An entropy bound for a polygonal well

(a) A particle in the plane has H = −∇² + N² (ħ²/2m = 1), where N = max[|−3x − 2y|, |2x − y|]. Enclose its lowest energy E₀.
(b) As in (a), with N = max[|−3x − 2y|, |3x − y|].
(c) As in (a), with N = max[|y − 4x|, |−3x − 2y|].

Bounds are rounded outwards (lower ones down, upper ones up). Percentage gaps come from the rounded numbers as printed.

(a) Cut the polygon N ≤ 1 into triangles from the origin, which come in opposite pairs. Half of the polygon's sides are
  −3x − 2y = 1 from (−3/7, 1/7) to (1/7, −5/7): area 1/7, |∇N|² = 13
  2x − y = 1 from (1/7, −5/7) to (3/7, −1/7): area 1/7, |∇N|² = 5
So its area is A = 2(1/7 + 1/7) = 4/7, and |∇N|² has the mean μ = 2(13/7 + 5/7)/(4/7) = 9.

The logarithmic Sobolev inequality and Gibbs's principle give βE₀ ≥ 2 + ln(πβ/Z) for every β > 0, where Z = ∫exp(−βN²) = A/β. The best β makes the right side 2. The logarithmic Sobolev bound is E₀ ≥ 2√(π/A) = 2√(7π/4) = √7·√π > 4.68.

A maximum exceeds an average, so N² ≥ (2/3)(−3x − 2y)² + (1/3)(2x − y)² = 22x²/3 + 20xy/3 + 3y². With that oscillator's matrix M, E₀ ≥ √(tr M + 2√det M) = √(31/3 + 2√(98/9)) = √(31/3 + 14√2/3) > 4.11, which is worse.

The state exp(−aN²/2) has the energy μa + 1/a. The best width of the trial state gives E₀ ≤ 2√μ = 2√9 = 6.

So 4.68 ≤ E₀ ≤ 6.00, a gap of 22% of the upper bound. A grid gives about 5.09 (uncertified).

(b) Half of the polygon's sides are
  −3x − 2y = 1 from (−1/3, 0) to (1/9, −2/3): area 1/9, |∇N|² = 13
  3x − y = 1 from (1/9, −2/3) to (1/3, 0): area 1/9, |∇N|² = 10
So its area is A = 2(1/9 + 1/9) = 4/9, and |∇N|² has the mean μ = 2(13/9 + 10/9)/(4/9) = 23/2.

The logarithmic Sobolev bound is E₀ ≥ 2√(π/A) = 2√(9π/4) = 3√π > 5.31.

A maximum exceeds an average, so N² ≥ (1/2)(−3x − 2y)² + (1/2)(3x − y)² = 9x² + 3xy + 5y²/2. With that oscillator's matrix M, E₀ ≥ √(tr M + 2√det M) = √(23/2 + 2√(81/4)) = √82/2 > 4.52, which is worse.

The best width of the trial state gives E₀ ≤ 2√μ = 2√(23/2) = √46 < 6.79.

So 5.31 ≤ E₀ ≤ 6.79, a gap of 22% of the upper bound. A grid gives about 5.69 (uncertified).

(c) Half of the polygon's sides are
  y − 4x = 1 from (−1/11, 7/11) to (−3/11, −1/11): area 1/11, |∇N|² = 17
  −3x − 2y = 1 from (−3/11, −1/11) to (1/11, −7/11): area 1/11, |∇N|² = 13
So its area is A = 2(1/11 + 1/11) = 4/11, and |∇N|² has the mean μ = 2(17/11 + 13/11)/(4/11) = 15.

The logarithmic Sobolev bound is E₀ ≥ 2√(π/A) = 2√(11π/4) = √11·√π > 5.87.

A maximum exceeds an average, so N² ≥ (1/2)(y − 4x)² + (1/2)(−3x − 2y)² = 25x²/2 + 2xy + 5y²/2. With that oscillator's matrix M, E₀ ≥ √(tr M + 2√det M) = √(15 + 2√(121/4)) = √26 > 5.09, which is worse.

The best width of the trial state gives E₀ ≤ 2√μ = 2√15 < 7.75.

So 5.87 ≤ E₀ ≤ 7.75, a gap of 24% of the upper bound. A grid gives about 6.38 (uncertified).